Casimir bounds for Fe₉ as a polyhedron of 2 triangles and 6 quadrilaterals

All 9 sites are Fe³⁺ (s = 5/2). H = Σ J Sᵢ·Sⱼ over 15 bonds (model values, cm⁻¹):
J = 10 on 1–2, 1–4, 1–9, 2–3, 2–8, 3–4, 3–6, 3–8, 4–5, 5–6, 5–9, 6–7, 7–8, 7–9, 8–9
Bound E₀, the lowest of its 1.0×10⁷ energies, by splitting H into solvable pieces.

Bounds, including those in the coupled state's steps, are rounded outwards (lower ones down, upper ones up). Gaps, the slack and its shares come from the printed numbers.

If H is a sum of pieces, E₀ is at least the sum of their lowest eigenvalues. S(A) sums the spins on the sites A, so S(A)² = Σ s(s+1) + 2Σ Sᵢ·Sⱼ. Two such spins of sizes a and b, coupled to c (written a ⊗ b → c), have S(A)·S(B) = [c(c+1) − a(a+1) − b(b+1)]/2. Images are under (1 6)(2 7)(3 9)(4 5).

Minimizing each bond, E₀ ≥ −15×10×(5/2)×(5/2 + 1) = −1312.5. That would need S₃·S(2,4,6,8) = −4×8.75 = −35, below its minimum −27.5.

A star is a site with some of its neighbours. A linear program shares the couplings among stars:
  5 S₃·S(2,4,6,8) ≥ −5×(5/2)×(10 + 1) = −137.5; likewise S₉·S(1,5,7,8)
  5 S₈·S(2,3,7,9) ≥ −5×(5/2)×(10 + 1) = −137.5
  5 S₁·S(2,4,9) ≥ −5×(5/2)×(15/2 + 1) = −106.25; likewise S₆·S(3,5,7)
  5 S₂·S(1,3,8) ≥ −5×(5/2)×(15/2 + 1) = −106.25; likewise S₇·S(6,8,9)
  5 S₄·S(1,3,5) ≥ −5×(5/2)×(15/2 + 1) = −106.25; likewise S₅·S(4,6,9)
Pairs in several pieces get their full J: 2×5 = 10 on 1–2, 1–4, 1–9, 2–3, 2–8, 3–4, 3–8, 4–5 (and pairs equivalent by symmetry). So E₀ ≥ −2×137.5 − 137.5 − 2×106.25 − 2×106.25 − 2×106.25 = −1050. No weights do better: ⟨Sᵢ·Sⱼ⟩ = −7.5 on 1–2, 2–8, 6–7, 7–8; −6.875 on 1–4, 1–9, 3–6, 5–6; −6.25 on 2–3, 3–8, 4–5, 7–9, 8–9; −8.125 on 3–4, 5–9 obeys all such inequalities at this energy. But it makes S(2,3,8)² = 26.25 + 2×(−2×6.25 − 7.5) = −13.75, below its minimum 0.75.

Adding triangles:
  5 S₄·S(1,3,5) ≥ −5×(5/2)×(15/2 + 1) = −106.25; likewise S₅·S(4,6,9)
  10 S₁·S(2,9) ≥ −10×(5/2)×(5 + 1) = −150; likewise S₆·S(3,7)
  5 S(2,3,8)² ≥ 5×(1/2)×(3/2) = 3.75; likewise S(7,8,9)²
  5 S₄·S(1,3) ≥ −5×(5/2)×(5 + 1) = −75; likewise S₅·S(6,9)
Pairs in several pieces get their full J: 2×5 = 10 on 1–4, 3–4, 4–5 (and pairs equivalent by symmetry). Subtract the squares' s(s+1) terms, 30×8.75 = 262.5. So E₀ ≥ −2×106.25 − 2×150 + 2×3.75 − 2×75 − 262.5 = −917.5. Bicliques such as S(1,3)·S(2,4) gain nothing.

S(A)², S(B)² and S(A)·S(B) commute, so mixed pieces are solvable too, bonded or not:
  5 S₃·S(2,4,6,8) + 0.8 S(2,4,6,8)² is least at 5/2 ⊗ 7 → 9/2: 5×(−20) + 0.8×56 = −55.2 [2 images]
  5 S₁·S(2,4,9) ≥ −5×(5/2)×(15/2 + 1) = −106.25; likewise S₆·S(3,5,7)
  5 S₂·S(1,3,8) + 1.2 S(1,3,8)² is least at 5/2 ⊗ 9/2 → 2: 5×(−13.75) + 1.2×24.75 = −39.05 [2 images]
  5 S₄·S(1,3,5) ≥ −5×(5/2)×(15/2 + 1) = −106.25; likewise S₅·S(4,6,9)
  −2.4 S₁·S(3,8) + 1.3 S(3,8)² is least at 5/2 ⊗ 2 → 9/2: −2.4×5 + 1.3×6 = −4.2 [2 images]
  −1.6 S₁·S(7,8) + 0.7 S(7,8)² is least at 5/2 ⊗ 2 → 9/2: −1.6×5 + 0.7×6 = −3.8 [2 images]
  −1.6 S₄·S(2,8) + S(2,8)² is least at 5/2 ⊗ 2 → 9/2: −1.6×5 + 6 = −2 [2 images]
  −1.6 S₁·S₅ ≥ −1.6×(5/2)×(5/2) = −10; likewise S₄·S₆
Pairs in several pieces get their full J: 2×5 = 10 on 1–2, 1–4, 1–9, 2–3, 3–4, 4–5; 2.4 − 2.4 = 0 on 1–3; 1.6 − 1.6 = 0 on 1–5, 1–7, 2–4, 4–8; 2.4 + 1.6 − 1.6 − 2.4 = 0 on 1–8; 5 + 2 + 1.6 + 1.4 = 10 on 2–8; 5 + 2.6 + 2.4 = 10 on 3–8 (and pairs equivalent by symmetry). Subtract the squares' s(s+1) terms, 25.6×8.75 = 224. So E₀ ≥ −2×55.2 − 2×106.25 − 2×39.05 − 2×106.25 − 2×4.2 − 2×3.8 − 2×2 − 2×10 − 224 = −877.5.

Any state's mean energy bounds E₀ from above. A collinear state with 2, 4, 6, 9 down frustrates 3–8, 7–8 and gives −13×62.5 + 2×62.5 = −687.5. In a coupled state Sᵢ acts as gᵢS(A) (projection theorem), with g = 1 at first. Joining A to B adds the energy K times the product S(A)·S(B), where K = Σ J gᵢgⱼ over the bonds between them:
  Align S(2,9) to 5: g = 1/2.
  Align S(3,5,7) to 15/2: g = 1/3.
  S(3,5,7) with S₆, 15/2 ⊗ 5/2 → 5: product (30 − 63.75 − 8.75)/2 = −21.25, K = 3×10×(1/3) = 10, energy −212.5; g scales by (63.75 − 21.25)/30 = 17/12 and −5/12.
  S₁ with S(3,5,6,7), 5/2 ⊗ 5 → 15/2: product (63.75 − 8.75 − 30)/2 = 12.5, K = 0, energy 0; g scales by (8.75 + 12.5)/63.75 = 1/3 and 2/3.
  S(1,3,5,6,7) with S₄, 15/2 ⊗ 5/2 → 5: product (30 − 63.75 − 8.75)/2 = −21.25, K = 10×(1/3) + 2×10×(17/54) = 260/27, energy −5525/27; g scales by (63.75 − 21.25)/30 = 17/12 and −5/12.
  S(1,3…7) with S₈, 5 ⊗ 5/2 → 11/2: product (35.75 − 30 − 8.75)/2 = −1.5, K = 2×10×(289/648) = 1445/162, energy −1445/108; g scales by (30 − 1.5)/35.75 = 114/143 and 29/143.
  S(1,3…8) with S(2,9), 11/2 ⊗ 5 → 1/2: product (0.75 − 35.75 − 30)/2 = −32.5, K = 2×10×(323/858)×(1/2) + 3×10×(5491/15444)×(1/2) + 2×10×(29/143)×(1/2) > 11.12567, energy < −361.584.
So E₀ ≤ −212.5 − 5525/27 − 1445/108 − 361.584 < −792.09, with S = 1/2.

method | certified E₀ | relative gap to −831.76
15 bonds | ≥ −1312.50 | 58%
+ 57 stars | ≥ −1050.00 | 26%
+ 2 triangles | ≥ −917.50 | 10%
+ 6 bicliques | ≥ −917.50 | 10%
16 pieces as above | ≥ −877.50 | 5.5%
best mixed pieces found (0.2 s) | ≥ −851.17 | 2.3%
SDP, ⟨O†O⟩ ≥ 0 for O linear in the spins (20 moments, <0.1 s) | ≥ −1026.65 | 23%
SDP, O quadratic (366 moments, 0.1 s) | ≥ −838.15 | 0.77%
collinear | ≤ −687.50 | 17%
coupled | ≤ −792.09 | 4.8%
matrix-product state (80 multiplets kept, S = 1/2, 2 s) | ≤ −831.76 | 0

Uncertified ⟨Sᵢ·Sⱼ⟩, averaged over images, in the matrix-product state (coupled state in brackets): −7.04 (−6.60) on 1–2, −6.64 (−7.08) on 1–4, −6.86 (−6.60) on 1–9, −5.27 (−5.78) on 2–3, −3.53 (−1.98) on 2–8, −6.77 (−6.23) on 3–4, −1.97 (−1.98) on 3–8, −7.01 (−6.69) on 4–5. The last split's slack, −831.76 + 877.5 = 45.74, divides among its pieces by how far their means in that state (from unrounded correlations) exceed their minima:
piece | mean | minimum | share with images
−2.4 S₁·S(3,8) + 1.3 S(3,8)² | 0.8 | −4.2 | 22%
5 S₄·S(1,3,5) | −102.1 | −106.25 | 18%
−1.6 S₄·S(2,8) + S(2,8)² | 1.6 | −2 | 16%
5 S₁·S(2,4,9) | −102.7 | −106.25 | 16%
5 S₂·S(1,3,8) + 1.2 S(1,3,8)² | −35.6 | −39.05 | 15%
5 S₃·S(2,4,6,8) + 0.8 S(2,4,6,8)² | −53.9 | −55.2 | 6%
−1.6 S₁·S(7,8) + 0.7 S(7,8)² | −2.5 | −3.8 | 6%
−1.6 S₁·S₅ | −9.41 | −10 | 3%
Rounding makes the shares total 102%.